Cluster expansion of a lattice gas on the sawtooth chain: how to share the energy among clusters

The infinite sawtooth chain has sites (0,0) of type A and (1,1) of type B, repeated with period (2,0), with metric R² = x² + y². Each site has an occupation n = 0 or 1, and H = Σ V nᵢnⱼ + Σ W nᵢnⱼnₖ − Σ μ nᵢ, counting each pair once, with couplings labelled by symmetry class. W acts on every image of the right triangle (0,0), (2,0), (1,1) (1/2 per site).

class | R² | example | pairs per site
1 | 2 | (0,0) to (1,1), A–B | 1
2 | 4 | (0,0) to (2,0), A–A | 1/2
2′ | 4 | (−1,1) to (1,1), B–B | 1/2

Bound the ground-state energy per site, E₀, for (V₁, V₂, V₂′, W, μ) = (3, 1, 1, −1, 1), (4, 1, −1, 1, 6) and (10, 2, 3, −3, 8).

With spatial averages θ = ⟨n⟩, P = ⟨nᵢnⱼ⟩ and T = ⟨nᵢnⱼnₖ⟩, the energy per site is E = V₁P₁ + (1/2)V₂P₂ + (1/2)V₂′P₂′ + (1/2)WT − (1/2)μθ_A − (1/2)μθ_B. If a cluster's energy ε averages to E over its symmetry images, then E₀ ≥ min ε. Equal shares divide each coefficient by the number of such terms in the cluster. Optimized shares, from a linear program, move weight between terms that are congruent under the lattice's symmetries. Consistent marginals also allow differences of congruent products that are not in H, which average to zero too. Every bound is checked exactly on all states. The clusters need not be nested, and a site's letter also stands for its value.

sites | cluster | terms in θ_A, θ_B, P₁, P₂, P₂′, T | states up to symmetry
5 | a (−2,0), b (0,0), c (2,0), d (−1,1), e (1,1) | 3, 2, 4, 2, 1, 2 | 20
7 | a (−2,0), b (0,0), c (2,0), d (4,0), e (−1,1), f (1,1), g (3,1) | 4, 3, 6, 3, 2, 3 | 72
9 | a (−2,0), b (0,0), c (2,0), d (4,0), e (−3,1), f (−1,1), g (1,1), k (3,1), l (5,1) | 4, 5, 8, 3, 4, 3 | 272
11 | a (−4,0), b (−2,0), c (0,0), d (2,0), e (4,0), f (6,0), g (−3,1), k (−1,1), l (1,1), m (3,1), o (5,1) | 6, 5, 10, 5, 4, 5 | 1056

The 5-site cluster can be checked by hand. The table below lists its states up to symmetry, with their sums of the terms in θ_A, θ_B, P₁, P₂, P₂′, T, and their energies.
For (3, 1, 1, −1, 1), equal shares for (θ_A, θ_B, P₁, P₂, P₂′, T) are (−1/6, −1/4, 3/4, 1/4, 1/2, −1/4), which gives ε₁ ≥ −5/12. Adding (1/12)(a + c) − (1/6)b, which averages to 0, gives ε₁′ ≥ −1/3.
For (4, 1, −1, 1, 6), equal shares are (−1, −3/2, 1, 1/4, −1/2, 1/4), which gives ε₂ ≥ −7/2.
For (10, 2, 3, −3, 8), equal shares are (−4/3, −2, 5/2, 1/2, 3/2, −3/4), which gives ε₃ ≥ −10/3. Adding (1/3)(a + c) − (2/3)b, which averages to 0, gives ε₃′ ≥ −3.

abcde | sums of its terms | 12ε₁ | 12ε₁′ | 4ε₂ | 12ε₃ | 4ε₃′
00000 | 0, 0, 0, 0, 0, 0 | 0 | 0 | 0 | 0 | 0
00001 | 0, 1, 0, 0, 0, 0 | −3 | −3 | −6 | −24 | −8
00011 | 0, 2, 0, 0, 1, 0 | 0 | 0 | −14 | −30 | −10
00100 | 1, 0, 0, 0, 0, 0 | −2 | −1 | −4 | −16 | −4
00101 | 1, 1, 1, 0, 0, 0 | 4 | 5 | −6 | −10 | −2
00110 | 1, 1, 0, 0, 0, 0 | −5 | −4 | −10 | −40 | −12
00111 | 1, 2, 1, 0, 1, 0 | 7 | 8 | −14 | −16 | −4
01000 | 1, 0, 0, 0, 0, 0 | −2 | −4 | −4 | −16 | −8
01001 | 1, 1, 1, 0, 0, 0 | 4 | 2 | −6 | −10 | −6
01011 | 1, 2, 2, 0, 1, 0 | 16 | 14 | −10 | 14 | 2
01100 | 2, 0, 0, 1, 0, 0 | −1 | −2 | −7 | −26 | −10
01101 | 2, 1, 2, 1, 0, 1 | 11 | 10 | −4 | 1 | −1
01110 | 2, 1, 1, 1, 0, 0 | 5 | 4 | −9 | −20 | −8
01111 | 2, 2, 3, 1, 1, 1 | 23 | 22 | −8 | 25 | 7
10100 | 2, 0, 0, 0, 0, 0 | −4 | −2 | −8 | −32 | −8
10101 | 2, 1, 1, 0, 0, 0 | 2 | 4 | −10 | −26 | −6
10111 | 2, 2, 2, 0, 1, 0 | 14 | 16 | −14 | −2 | 2
11100 | 3, 0, 0, 2, 0, 0 | 0 | 0 | −10 | −36 | −12
11101 | 3, 1, 2, 2, 0, 1 | 12 | 12 | −7 | −9 | −3
11111 | 3, 2, 4, 2, 1, 2 | 30 | 30 | −6 | 36 | 12

For (3, 1, 1, −1, 1), take particles only where x ≡ 0 mod 3 (6-site cell). Its moments (θ_A, θ_B, P₁, P₂, P₂′, T) are (1/3, 1/3, 0, 0, 0, 0), so E₀ ≤ −1/3. The table gives a lowest state of each cluster under equal shares, and its lower bounds. Gaps, in brackets, are relative to the ordering energy (a uniformly random configuration’s energy minus this one’s), 7/16 + 1/3 = 37/48. Consistent marginals gain nothing over optimized shares on these clusters.

sites | lowest state | equal | optimized
5 | 00110 | −5/12 (11%) | −1/3
7 | 1001010 | −5/12 (11%) | −1/3
9 | 010110000 | −7/20 (2.2%) | −1/3
11 | 00100110010 | −11/30 (4.3%) | −1/3

So E₀ = −1/3. On 5 sites equal shares pick 00110, which, averaged over the cluster's symmetries, gives ⟨b⟩ = 0 but ⟨a⟩ = 1/2, although these are congruent.

For (4, 1, −1, 1, 6), take vacancies on type A and particles on type B. Its moments are (0, 1, 0, 0, 1, 0), so E₀ ≤ −7/2. Gaps, in brackets, are relative to the ordering energy, −31/16 + 7/2 = 25/16. Consistent marginals gain nothing over optimized shares on these clusters. An entry “same” repeats the bound to its left.

sites | lowest state | equal | optimized
5 | 00011 | −7/2 | same
7 | 1001111 | −11/3 (11%) | −7/2
9 | 000011111 | −7/2 | same
11 | 10000111111 | −37/10 (13%) | −7/2

So E₀ = −7/2. On 7 sites equal shares pick 1001111, which gives ⟨be⟩ = 0 but ⟨ae⟩ = 1.

For (10, 2, 3, −3, 8), take particles on type A and vacancies on type B. Its moments are (1, 0, 0, 1, 0, 0), so E₀ ≤ −3. Gaps, in brackets, are relative to the ordering energy, −17/16 + 3 = 31/16. Consistent marginals gain nothing over optimized shares on these clusters.

sites | lowest state | equal | optimized
5 | 00110 | −10/3 (17%) | −3
7 | 1001010 | −10/3 (17%) | −3
9 | 011010001 | −49/15 (14%) | −3
11 | 10011101000 | −46/15 (3.4%) | −3

So E₀ = −3.

The linear programs for the two largest clusters took 0.1 s on 9 sites and 0.7 s on 11 sites.